Thermal magnetization of the spin-½ Ising ferromagnet in a tilted field on the comb at T = 4

The infinite comb has sites A and B in each cell (x). The bonds are A–A(1), A–B and their translates, where a bare letter means cell 0. Each site has Pauli matrices X, Y, Z, and H is the sum of −ZᵢZⱼ over bonds and −Xᵢ − 2 Zᵢ over sites. Bound ⟨Z₁⟩, where spin 1 is on A, in any equilibrium state at temperature T = 4 that has all of H's symmetries.

Bounds are rounded outwards (lower ones down, upper ones up), unless marked "about". Gaps come from the printed numbers.

In equilibrium no local operator a can lower the free energy, which gives the energy–entropy balance ⟨a†[H,a]⟩/T ≥ ⟨a†a⟩ ln(⟨a†a⟩/⟨aa†⟩). The right side is convex, and so at least its tangent (1 + t)⟨a†a⟩ − c⟨aa†⟩ whenever c ≥ eᵗ.

Number the nearby sites 2 = A(1), 3 = A(−1), 4 = B, 5 = A(2), 6 = B(1). Then [H, X₁] = −2iY₁Z₂ − 2iY₁Z₃ − 2iY₁Z₄ − 4iY₁ and [H, Z₁] = 2iY₁, and so on. Symmetry, with complex conjugation, reduces the averages needed below to m₁ = ⟨Z₁⟩, m₂ = ⟨X₁⟩, m₃ = ⟨X₁Z₂⟩, m₄ = ⟨Z₁Z₂⟩, m₅ = ⟨Z₁Z₄⟩, m₆ = ⟨Z₄⟩, m₇ = ⟨X₁Z₄⟩, m₈ = ⟨Z₁Z₂Z₃⟩, m₉ = ⟨Z₁Z₂Z₄⟩, m₁₀ = ⟨Z₂Z₃⟩ and m₁₁ = ⟨Z₂Z₄⟩. Each inequality is scaled to whole numbers.

For a lower bound:
a = X₂ + iY₂ + Z₂ has ⟨a†a⟩ = 3 − 2m₁ + 2m₂, ⟨aa†⟩ = 3 + 2m₁ − 2m₂ and ⟨a†[H,a]⟩ = −4 − 2m₁ − 4m₃ + 8m₄ + 4m₅ − 4m₆ − 2m₇, and with t = 1/4, c = 9/7 gives −25 + 128m₁ − 142m₂ − 28m₃ + 56m₄ + 28m₅ − 28m₆ − 14m₇ ≥ 0.
a = X₂ + iY₂ − Z₁X₂ − iZ₁Y₂ has ⟨a†a⟩ = 4 − 8m₁ + 4m₄, ⟨aa†⟩ = 4 − 4m₄ and ⟨a†[H,a]⟩ = −8 + 8m₁ + 8m₂ − 8m₃ + 8m₅ − 8m₆ − 8m₈ − 8m₉ + 8m₁₀ + 8m₁₁, and with t = 1/4, c = 9/7 gives −13 + 84m₁ + 14m₂ − 14m₃ − 71m₄ + 14m₅ − 14m₆ − 14m₈ − 14m₉ + 14m₁₀ + 14m₁₁ ≥ 0.
a = X₂ + iY₂ + Z₂ − iZ₁Y₂ has ⟨a†a⟩ = 4 − 4m₁ + 2m₂ − 2m₃ + 2m₄, ⟨aa†⟩ = 4 − 2m₂ + 2m₃ − 2m₄ and ⟨a†[H,a]⟩ = 2m₁ + 4m₂ − 8m₃ + 4m₄ + 6m₅ − 4m₆ − 2m₇ − 4m₈ − 4m₉ + 4m₁₀ + 4m₁₁, and with t = 1/2, c = 5/3 gives 4 + 39m₁ − 32m₂ + 26m₃ − 32m₄ + 9m₅ − 6m₆ − 3m₇ − 6m₈ − 6m₉ + 6m₁₀ + 6m₁₁ ≥ 0.
a = X₂ + iY₂ + Z₁X₂ + iZ₁Y₂ has ⟨a†a⟩ = 4 − 4m₄, ⟨aa†⟩ = 4 + 8m₁ + 4m₄ and ⟨a†[H,a]⟩ = −24 − 8m₁ + 8m₂ + 32m₄ + 8m₅ − 8m₆ + 8m₈ + 8m₉ − 8m₁₀ − 8m₁₁, and with t = −1, c = 3/8 gives −9 + 2m₁ + 4m₂ + 19m₄ + 4m₅ − 4m₆ + 4m₈ + 4m₉ − 4m₁₀ − 4m₁₁ ≥ 0.
The positive operator (1 + Z₄)(1 − Z₁) gives 1 − m₁ − m₅ + m₆ ≥ 0.
Added with weights 2, 23, 14, 103, 865, these make −355 + 2075m₁ + 2m₂ − 14m₃ − 12m₄ + 51m₅ − 9m₆ − 70m₇ + 6m₈ + 6m₉ − 6m₁₀ − 6m₁₁ ≥ 0. As no m exceeds 1 in size, m₁ ≥ 173/2075, about 0.083.

For an upper bound:
a = X₂ − iY₂ has ⟨a†a⟩ = 2 + 2m₁, ⟨aa†⟩ = 2 − 2m₁ and ⟨a†[H,a]⟩ = 8 + 16m₁ + 2m₂ + 8m₄ + 4m₅ + 4m₆, and with t = 2, c = 15/2 gives 22 − 34m₁ + m₂ + 4m₄ + 2m₅ + 2m₆ ≥ 0.
As no m exceeds 1 in size, m₁ ≤ 31/34, about 0.912.

Imposing this for every a on k connected sites, at 12 equally spaced t up to ±1.375, with stationarity and positive density matrices on k + 1 sites, is a semidefinite program. Gaps are relative to a 14-site cluster's uncertified 0.72.
k | shapes of k sites | unknown averages | m₁ ≥ | m₁ ≤ | gap | time
1 | 2 | 13 | −0.062 | 0.966 | 143% | 0.3 s
2 | 2 | 46 | 0.576 | 0.797 | 31% | 0.3 s
3 | 2 | 244 | 0.676 | 0.746 | 9.7% | 8 s

At k = 3, the range is [−0.760, 0.980] without the balance inequalities, [0.673, 0.980] with only the negative t, [0.405, 0.746] with only the positive t, and [0.659, 0.778] with four t up to ±1.125. Leaving out stationarity gives [0.665, 0.753]. At other temperatures, with the t spaced to suit, it is [0.143, 0.154] at T = 16, [0.320, 0.360] at T = 8, [0.949, 0.963] at T = 2 and [0.979, 0.980] at T = 1.